How many s, p, d, f and g electrons does Pa³⁴⁺ have?

The protactinium ion Pa³⁴⁺ has 57 electrons and a fixed nucleus, with H = Σᵢ(−½∇ᵢ² − 91/rᵢ) + W (continuum, nonrelativistic, atomic units), where W sums 1/rᵢⱼ over 1596 pairs. Let n count the electrons with orbital angular momentum l. Bound ⟨n⟩ in an exact ground state, of energy E.

Bounds are rounded outwards (lower ones down, upper ones up). The gap and percentages come from the printed numbers.

The Hartree–Fock determinant [Kr] 4d¹⁰ 4f¹¹ ⁴I° gives E ≤ −24437. So for any number t, a lower bound L on H + tn gives, in the ground state, t⟨n⟩ ≥ L − E ≥ L + 24437. Smearing the 57 electrons to Gaussians of width s lowers their repulsion, and their difference from a screening charge (charges q shaped like exp(−r²/a²)) has a positive Coulomb energy. Dropping that square gives Onsager's inequality W ≥ Σᵢu(rᵢ) − D, with u(r) = maxₛ[Σq erf(r/√(a² + s²))/r − 1/(√(2π)s)] and D = ΣΣqq′/√(π(a² + a′²)). That leaves independent electrons, whose lowest levels we add up. At t = 0, (q, a) = (1.7, 0.016), (5.5, 0.045), (15.2, 0.11), (34.4, 0.29) gives D ≤ 6939.92 (the unrounded sum of self-energies near 72.1, 268, 838, 1628 and cross terms near 221, 262, 227, 794, 727, 1902). At a few radii, with one term for each Gaussian and the smeared electron's self-energy last, adding the terms as rounded:

r | best s | u(r) | screened charge 91 − ru
0.01 | 0.011 | 91 + 132 + 155 + 134 − 36 = 476 | 86.2
0.02 | 0.014 | 69 + 124 + 153 + 133 − 28 = 451 | 82.0
0.05 | 0.023 | 33.6 + 92.2 + 143.1 + 132.1 − 17.3 = 383.7 | 71.8
0.1 | 0.036 | 17.0 + 54.2 + 118.3 + 127.8 − 11.1 = 306.2 | 60.4
0.2 | 0.062 | 8.5 + 27.5 + 74.1 + 113.5 − 6.4 = 217.2 | 47.6
0.5 | 0.15 | 3.40 + 11.00 + 30.40 + 66.71 − 2.66 = 108.85 | 36.6
1 | 0.40 | 1.70 + 5.50 + 15.19 + 34.26 − 1.00 = 55.65 | 35.4

Lower bounds on the filled levels of −½∇² − 91/r + u are 1s² −3681.53, 2s² −677.23, 2p⁶ −658.36, 3s² −202.49, 3p⁶ −192.94, 3d¹⁰ −174.66, 4s² −79.72, 4p⁶ −75.21, 4d¹⁰ −66.73, 4f¹¹ −55.10, so E ≥ −17861.00 − 6939.92 ≥ −24801. That gap, 364 or 1.5% of the upper bound's size, gets divided by t, so t can't be small, while a large t distorts the atom.

The term tn shifts every level of one l by t, so t > 0 bounds the count from below and t < 0 from above. Each time the screening is refitted and the levels are refilled. An l that the determinant leaves empty is only lowered. The table has the best t tried from a round series, and, if that gives information, a smaller and a larger one.

l | t | L | count
s | 200 | −23641 | ≥ 3.9
s | 500 | −22441 | ≥ 3.9
s | 1000 | −21142 | ≥ 3.2
s | −30 | −25074 | ≤ 21.3
s | −70 | −25674 | ≤ 17.7
s | −150 | −28006 | ≤ 23.8
p | 70 | −23794 | ≥ 9.1
p | 150 | −22834 | ≥ 10.6
p | 300 | −21846 | ≥ 8.6
p | −20 | −25180 | ≤ 37.2
p | −50 | −25963 | ≤ 30.6
p | −100 | −27756 | ≤ 33.2
d | 70 | −23873 | ≥ 8.0
d | 150 | −23081 | ≥ 9.0
d | 300 | −22954 | ≥ 4.9
d | −20 | −25203 | ≤ 38.3
d | −50 | −26091 | ≤ 33.1
d | −100 | −27925 | ≤ 34.9
f | 5000 | −24590 | ≥ −0.1 (no information)
f | −20 | −25046 | ≤ 30.5
f | −50 | −25567 | ≤ 22.6
f | −100 | −26996 | ≤ 25.6
g | −20 | −24802 | ≤ 18.3
g | −50 | −25018 | ≤ 11.7
g | −100 | −26246 | ≤ 18.1

With the s levels lowered by 70, (q, a) = (3.9, 0.024), (16.4, 0.088), (26.5, 0.27), (9.3, 1.3) gives D ≤ 5857.63 and, per electron, the lower bounds 1s² −3775.67, 2s² −770.99, 2p⁶ −681.86, 3s² −295.56, 3p⁶ −216.11, 3d¹⁰ −198.15, 4s² −166.45, 5s² −121.39, 6s² −101.31, 4p⁶ −92.05, 7s² −90.85, 8s² −84.86, 4d¹⁰ −83.95, 9s² −81.14, 10s −78.68, so H + tn ≥ −19816.24 − 5857.63 ≥ −25674. Compared with t = 0, the filling has 2 more in 5s, 2 more in 6s, 2 more in 7s, 2 more in 8s, 2 more in 9s and 1 more in 10s, with 11 fewer in 4f. Hence the s count is ≤ (−25674 + 24437)/(−70) ≤ 17.7.

With the d levels raised by 150, (q, a) = (2.2, 0.018), (7.8, 0.055), (23.6, 0.16), (22.9, 0.4) gives D ≤ 6443.13 and, per electron, the lower bounds 1s² −3697.20, 2s² −691.01, 2p⁶ −672.59, 3s² −212.12, 3p⁶ −202.89, 4s² −85.75, 4p⁶ −81.33, 4f¹⁴ −61.68, 5s² −44.28, 5p⁶ −42.20, 3d⁹ −35.45, so H + tn ≥ −16637.35 − 6443.13 ≥ −23081. Compared with t = 0, the filling has 3 more in 4f, 2 more in 5s and 6 more in 5p, with 1 fewer in 3d and 10 fewer in 4d. Hence the d count is ≥ (−23081 + 24437)/150 ≥ 9.0.

With the f levels lowered by 50, (q, a) = (2, 0.017), (7.5, 0.053), (26.8, 0.16), (20.5, 0.49) gives D ≤ 6324.93 and, per electron, the lower bounds 1s² −3699.31, 2s² −692.75, 2p⁶ −674.42, 3s² −214.48, 3p⁶ −205.18, 3d¹⁰ −187.49, 4f¹⁴ −114.38, 4s² −88.33, 5f¹³ −84.48, so H + tn ≥ −19241.80 − 6324.93 ≥ −25567. Compared with t = 0, the filling has 3 more in 4f and 13 more in 5f, with 6 fewer in 4p and 10 fewer in 4d. Hence the f count is ≤ (−25567 + 24437)/(−50) ≤ 22.6.

Taking the best rows, and that each count lies between 0 and 57:

l | determinant | certified
s | 2 + 2 + 2 + 2 | 3.9 to 17.7
p | 6 + 6 + 6 | 10.6 to 30.6
d | 10 + 10 | 9.0 to 33.1
f | 11 | 0.0 to 22.6
g | 0 | 0.0 to 11.7

The lower bounds account for 23.5 of the 57 electrons, or 41%. The table shows a positive mean count for s, p and d, and leaves that open for f and g.